Hydrogen at the focus of a hard spheroid

Let r₁ and r₂ be the distances from z = −3 and z = 3 on the axis. An electron is kept to r₁ + r₂ < 18, with ψ = 0 on the boundary and H = −½∇² − 1/r₂, in atomic units. Enclose E, the lowest level with L_z = 1, in the 3D continuum.

Bounds are rounded outwards (lower ones down, upper ones up), as are the least and greatest ratios before they are added. Gaps come from the printed numbers.

Removing the wall gives E ≥ −1/8. The ball of radius 6 about the nucleus fits inside, so a local-energy bound in it gives E ≤ −0.05555. The ball of radius 12 contains the cavity, so a local-energy bound in it gives E ≥ −0.1233.

With ξ, η = (r₁ ± r₂)/6 and ψ = (x + iy) f(ξ)g(η), 2r₁r₂(H − ε)ψ/ψ = α(ξ) + β(η), where
  αf = (1 − ξ²)f″ − 4ξf′ − (18εξ² + 6ξ)f,
  βg = (η² − 1)g″ + 4ηg′ + (18εη² − 6η)g.
For positive f and g that vanish at the wall, min α + min β ≥ 0 proves E ≥ ε, and max α + max β ≤ 0 proves E ≤ ε, since (H − ε)ψ/ψ then has one sign (Barta). Put ξ = 1 + 2t in f and η = 1 − 2t in g, with derivatives in t from now on. When a quotient's numerator and denominator are expanded in t^j(1 − t)^(n − j), it is a weighted mean of the ratios of their coefficients.

At ε = −0.13:
  αf = −(t + t²)f″ − (2 + 4t)f′ − (3.66 + 2.64t − 9.36t²)f, and a finite α needs f″(1) = −3f′(1),
  f = (1 − t)(29 − 62t + 61t² − 30t³ + 6t⁴) = 29 − 91t + 123t² − 91t³ + 36t⁴ − 6t⁵,
  α = (75.86 − 41.64t − 118.14t² − 43.56t³ + 388.2t⁴ − 296.64t⁵ + 56.16t⁶)/(29 − 62t + 61t² − 30t³ + 6t⁴),
  with ratios 75.86/29 ≈ 2.616, 413.52/112 ≈ 3.692, 811.56/186 ≈ 4.363, 584.68/174 ≈ 3.360, 270.18/97 ≈ 2.785, 123.48/30 ≈ 4.116, 20.24/4 ≈ 5.060.
  βg = −(t − t²)g″ − (2 − 4t)g′ − (8.34 − 21.36t + 9.36t²)g,
  g = 19 − 55t + 75t² − 59t³ + 26t⁴ − 5t⁵,
  β = (−48.46 + 194.54t − 520.14t² + 1026.86t³ − 1301.08t⁴ + 949.3t⁵ − 350.16t⁶ + 46.8t⁷)/(19 − 55t + 75t² − 59t³ + 26t⁴ − 5t⁵),
  with ratios −48.46/19 ≈ −2.551, −144.68/78 ≈ −1.855, −370.56/144 ≈ −2.573, −351.84/156 ≈ −2.255, −200.34/105 ≈ −1.908, −93.74/43 ≈ −2.180, −20.04/10 ≈ −2.004, −2.34/1 ≈ −2.340.
Since 2.61 − 2.58 > 0, E ≥ −0.13.

At ε = −0.07:
  αf = −(t + t²)f″ − (2 + 4t)f′ − (4.74 + 6.96t − 5.04t²)f,
  f = (1 − t)(10 − 16t + 12t² − 5t³ + t⁴) = 10 − 26t + 28t² − 17t³ + 6t⁴ − t⁵,
  α = (4.6 − 5.76t + 16.88t² − 42.46t³ + 50.54t⁴ − 32.16t⁵ + 5.04t⁶)/(10 − 16t + 12t² − 5t³ + t⁴),
  with ratios 4.6/10 ≈ 0.460, 21.84/44 ≈ 0.496, 57.08/82 ≈ 0.696, 59.46/83 ≈ 0.716, 35.84/48 ≈ 0.747, 7.86/15 ≈ 0.524, −3.32/2 ≈ −1.660.
  βg = −(t − t²)g″ − (2 − 4t)g′ − (7.26 − 17.04t + 5.04t²)g,
  g = 12 − 24t + 19t² − 7t³ + t⁴,
  β = (−39.12 + 168.72t − 333.38t² + 349.54t³ − 194.3t⁴ + 52.32t⁵ − 5.04t⁶)/(12 − 24t + 19t² − 7t³ + t⁴),
  with ratios −39.12/12 ≈ −3.260, −66/48 ≈ −1.375, −76.58/79 ≈ −0.969, −79.18/69 ≈ −1.148, −45.56/34 ≈ −1.340, −12.3/9 ≈ −1.367, −1.26/1 ≈ −1.260.
Since 0.75 − 0.96 < 0, E ≤ −0.07.

Polynomials fitted to flatten α and β do better, and are checked exactly. Numerical solutions guide the fits and each ε. The ranges are taken at ε ≈ E, and gaps are relative to the free level's binding 1/8. Degrees 2 and 3 gave no enclosure.
degree | range of α | range of β | lower | upper | relative gap | seconds
4 | 1.4 | 0.26 | −0.167 | −0.087 | 0.64 | 0.2
6 | 0.043 | 0.0051 | −0.1032 | −0.1018 | 0.011 | 0.1
8 | 5.5e-4 | 5.3e-5 | −0.102345 | −0.102329 | 1.3e-4 | 0.2
11 | 2.6e-7 | 2.2e-8 | −0.1023368616 | −0.1023368544 | 5.8e-8 | 0.2
α and β approach the separation constants 2.109 and −2.109 (uncertified).

Varying the wall's ξ:
wall's ξ | lower | upper
2.4 | −0.05357 | −0.05356
3 | −0.10234 | −0.10233
3.8 | −0.11993 | −0.11992
4.6 | −0.12394 | −0.12393